A lower bound from overlapping impurity models for the Petersen graph in the Hubbard model

The 10 sites have one orbital each, and the 15 bonds are 1–2–3–4–5, 1–5, 1–6, 2–7, 3–8, 4–9, 5–10, 6–8, 6–9, 7–9, 7–10 and 8–10. The Hamiltonian is H = −t Σ hᵢⱼ + U Σ nᵢ↑nᵢ↓, where hᵢⱼ = Σσ (c†ᵢσ cⱼσ + h.c.) hops along a bond. Here t = 1 and U = 2, so energies are in units of t.

We bound E₀, the lowest energy of this finite lattice model with six electrons, by writing H as small impurity models plus free electrons.

Bounds are rounded outwards (lower ones down, upper ones up, after a tiny safety margin that can shift even round values). Gaps and their percentages come from the printed numbers.

The one-electron levels are −3, −1 (five times) and 2 (four times), so six free electrons leave an open shell, with four in the five orbitals at −1. The best determinant found, with Sᶻ = 2, gives −9.036 and a Lanczos vector of spin 2 over 14,400 determinants gives E₀ ≤ −9.184. The difference, 0.148, serves as the correlation energy.

Let P be the spin-summed density matrix of free electrons at a temperature τ. For τ = 2, the best of seven tried for single sites, the chemical potential is −1.99 and the occupations, each rounded from its full value, are 1.25, 0.76 (×5) and 0.24 (×4). In P, site i is tied to just one other orbital, its bath fᵢ ∝ Σ Pᵢⱼcⱼ over j ≠ i. Since 2n↑n↓ = (n − 1)² + (n − 1), we take from H, for each site, the two-orbital piece (nᵢ − 1)² − vΣσ(c†ᵢσfᵢσ + h.c.) + a(nᵢ − 1) + b(Σσ f†ᵢσfᵢσ − 1), with fᵢ normalized. What remains has no interaction, and the lowest energies of all the parts add up to a lower bound, although the fᵢ overlap. A piece's lowest energy is taken over all electron numbers. Below, fᵢ is row i of 100P, rounded and without its smallest entries, for the first of the equivalent sites; v, a and b are tuned; and the slack is the piece's mean in the symmetry-averaged trial state less its bound.

sites | fᵢ ∝ | v | a | b | energy ≥ | slack
1, 2, 3, 4, 5, 6, 7, 8, 9, 10 | 19c₂ + 19c₅ + 19c₆ | 0.11 | 1.01 | 0.05 | −0.1435 | 0.065

The 10 pieces add up to at least −1.435. H's one-body matrix less theirs has eigenvalues e = −3.7789, −1.8996 (five times) and 0.6693 (four times), and the remainder is Σ e(n − 1) over those orbitals, plus (U/2)(6 − 10) = −4. With 6 electrons Σ e(n − 1) is at least −4.557, so E₀ ≥ −4 − 4.557 − 1.435 = −9.992. The 10 pieces' slacks add up to 0.650, which is 80% of the 0.808 between this and the upper bound.

With P unrounded, τ sets how far the baths reach. A piece can also be a bond with its baths (orthogonalized to it and each other), any one-body terms and tuned shares of U. Each bound is found and verified in about 0.04 s for sites and 0.1 s for bonds, and gaps are shares of the correlation energy.

τ | neighbours' share of Σ Pᵢⱼ², i ≠ j | E₀ ≥ from 10 sites | gap | E₀ ≥ from 15 bonds | gap
0.1 | 93% | −10.001 | 552% | −9.761 | 390%
0.2 | 93% | −10.001 | 552% | −9.761 | 390%
0.3 | 93% | −10.001 | 552% | −9.762 | 391%
0.5 | 94% | −10.001 | 552% | −9.775 | 399%
0.7 | 95% | −10.001 | 552% | −9.797 | 414%
1 | 97% | −10.001 | 552% | −9.824 | 432%
2 | 99% | −10.000 | 551% | −9.855 | 453%

At τ = 0.1, the 30 connected triples with their baths (up to six orbitals, 2.9 s) give E₀ ≥ −9.525, a gap of 230%. Without baths, the bounds and gaps are −10.001 (552%) for sites, −10.002 (553%) for bonds, −10.001 (552%) for triples and −9.956 (522%) for connected sets of four. At best, −9.525 ≤ E₀ ≤ −9.184. At other U, the best of those temperatures give:

U | best determinant | E₀ ≤ | τ | E₀ ≥ from sites | gap | τ | E₀ ≥ from bonds | gap
0.5 | −9.7517 | −9.7616 | 2 | −10.0001 | 2409% | 0.1 | −9.9310 | 1711%
1 | −9.5075 | −9.5467 | 2 | −10.0001 | 1157% | 0.1 | −9.8685 | 821%
4 | −8.246 | −8.688 | 2 | −10.000 | 297% | 0.1 | −9.593 | 205%
8 | −7.999 | −8.223 | 2 | −9.999 | 793% | 0.1 | −9.396 | 524%